Weighted Anderson clusters for a spin-(1, ½, ½) Heisenberg strip with three sites, two triangles and one square per cell

Each cell n ∈ ℤ has spins aₙ, bₙ and cₙ of lengths 1, ½ and ½ (ħ = 1), and

H = Σₙ [aₙ·bₙ + aₙ·cₙ + cₙ·aₙ₊₂ + aₙ·bₙ₊₁ + bₙ·aₙ₊₁ + bₙ·bₙ₊₁].

Bound the ground-state energy per cell, e, by sharing each coupling among its copies in a finite cluster, equally and then optimally.

Gaps come from the printed, rounded bounds.

If the translates of K add up to H, then e is at least K's lowest level. All bounds are verified and rounded outwards. On the consecutive sites c₁, a₂, b₂, c₂, a₃, b₃ (written c₁…b₃), equal shares give

K = (1/2) (a₂·b₂ + a₃·b₃) + a₂·c₂ + c₁·a₃ + a₂·b₃ + b₂·a₃ + b₂·b₃.

The sectors of K begin at −4.055 for total spin 0 (6 multiplets), −3.204 for 1 (13), −1.934 for 2 (11), 0.132 for 3 (5) and 2.75 for 4 (1). So e ≥ −4.055.

On a₁…a₃, equal shares give

K = (1/2) (a₁·b₁ + a₂·b₂ + a₁·c₁ + a₂·c₂ + b₁·a₂ + b₂·a₃) + c₁·a₃ + a₁·b₂ + b₁·b₂.

The lowest sectors of K begin at −3.034 for total spin 0 (13 multiplets), −3.479 for 1 (30), −2.977 for 2 (29) and −2.074 for 3 (17). So e ≥ −3.479.

The lowest multiplet has ⟨a₁·b₁⟩ = −0.57 and ⟨a₂·b₂⟩ = −0.37; ⟨a₁·c₁⟩ = −0.51 and ⟨a₂·c₂⟩ = −0.96; ⟨b₁·a₂⟩ = −0.85 and ⟨b₂·a₃⟩ = −0.56. To first order, moving part of a positive coupling to a copy with a higher mean raises the level. Optimizing and rounding gives

K = 0.25 a₁·b₁ + 0.75 a₂·b₂ + a₁·c₁ + c₁·a₃ + a₁·b₂ + 0.25 b₁·a₂ + 0.75 b₂·a₃ + b₁·b₂.

The lowest sectors of K begin at −2.866 for total spin 0, −3.27301 for 1, −3.27301 for 2 and −3.166 for 3. So e ≥ −3.274. These shares leave c₂ out altogether. This cluster's −3.254 in the table below uses the shares before rounding.

Matrix-product states of bond dimension χ give e ≤ −2.564 (χ = 2), −2.828 (χ = 4), −2.949 (χ = 8), −2.979 (χ = 16), −2.991 (χ = 32) and −2.994 (χ = 48). For 9 of the 15 clusters tried, picked by their results, the table has the lower bound with equal shares, that level's total spin, and the bound with optimized shares. A gap is the distance to −2.994 as a fraction of |e| ≈ 2.994.

cluster | spins | states | equal shares | total spin | gap | optimized | gap | time
c₁…b₃ | 6 | 144 | −4.055 | 0 | 35% | −4.055 | 35% | 0.02 s
a₁…a₃ | 7 | 432 | −3.479 | 1 | 16% | −3.254 | 8.7% | 0.06 s
b₁…c₃ | 8 | 576 | −3.584 | 0 | 20% | −3.517 | 17% | 0.07 s
a₁…b₃ | 8 | 864 | −3.433 | ½ | 15% | −3.242 | 8.3% | 0.1 s
c₁…a₄ | 8 | 864 | −3.399 | ½ | 14% | −3.251 | 8.6% | 0.09 s
c₁…b₄ | 9 | 1728 | −3.346 | 0 | 12% | −3.226 | 7.7% | 0.2 s
a₁…a₄ | 10 | 5184 | −3.303 | 1 | 10% | −3.202 | 6.9% | 0.4 s
a₁…b₄ | 11 | 10368 | −3.270 | ½ | 9.2% | −3.164 | 5.7% | 1 s
c₁…a₅ | 11 | 10368 | −3.279 | ½ | 9.5% | −3.164 | 5.7% | 1 s

So −3.164 ≤ e ≤ −2.994. The lower bound comes from the row c₁…a₅, whose shares are listed below. Optimized, a₁…a₃ already beats the −3.270 of eleven spins with equal shares.

On c₁…a₅, the rounded shares below, listed from left to right, prove e ≥ −3.164. At the optimum, some state of the lowest level gives all copies of a term one mean. The means are uncertified.

term | copies' means at equal shares | new shares | common mean at the optimum | trial state
aₙ·bₙ | −0.71, −0.39, −0.45 | 0.11, 0.62, 0.27 | −0.520 | −0.575
aₙ·cₙ | −0.73, −0.59, −0.92 | 0.08, 0.89, 0.03 | −0.735 | −0.679
cₙ·aₙ₊₂ | −0.83, −0.71, −0.85 | 0.48, 0.11, 0.41 | −0.724 | −0.678
aₙ·bₙ₊₁ | −0.82, −0.67 | 0.28, 0.72 | −0.692 | −0.634
bₙ·aₙ₊₁ | −0.66, −0.58, −0.71 | 0.47, 0.27, 0.26 | −0.682 | −0.635
bₙ·bₙ₊₁ | 0.21, 0.13 | 0.63, 0.37 | 0.189 | 0.208

Periodic rings have the uncertified energies per cell −3.1746 for 3 cells (below [−3.164, −2.994]) and −3.1426 for 4 (inside).

With coupling J on bₙ·bₙ₊₁, the cluster a₁…a₃ has these rounded best shares. The upper bounds use χ ≤ 16.

J | equal-share bound | shares of aₙ·bₙ | aₙ·cₙ | bₙ·aₙ₊₁ | e ≥ | e ≤
0.25 | −3.637 | 0.1, 0.9 | 1, 0 | 0, 1 | −3.412 | −3.143
0.5 | −3.581 | 0.1, 0.9 | 1, 0 | 0.1, 0.9 | −3.356 | −3.087
1.5 | −3.417 | 0.5, 0.5 | 1, 0 | 0.25, 0.75 | −3.219 | −2.878
2 | −3.503 | 0.75, 0.25 | 1, 0 | 0.25, 0.75 | −3.314 | −2.894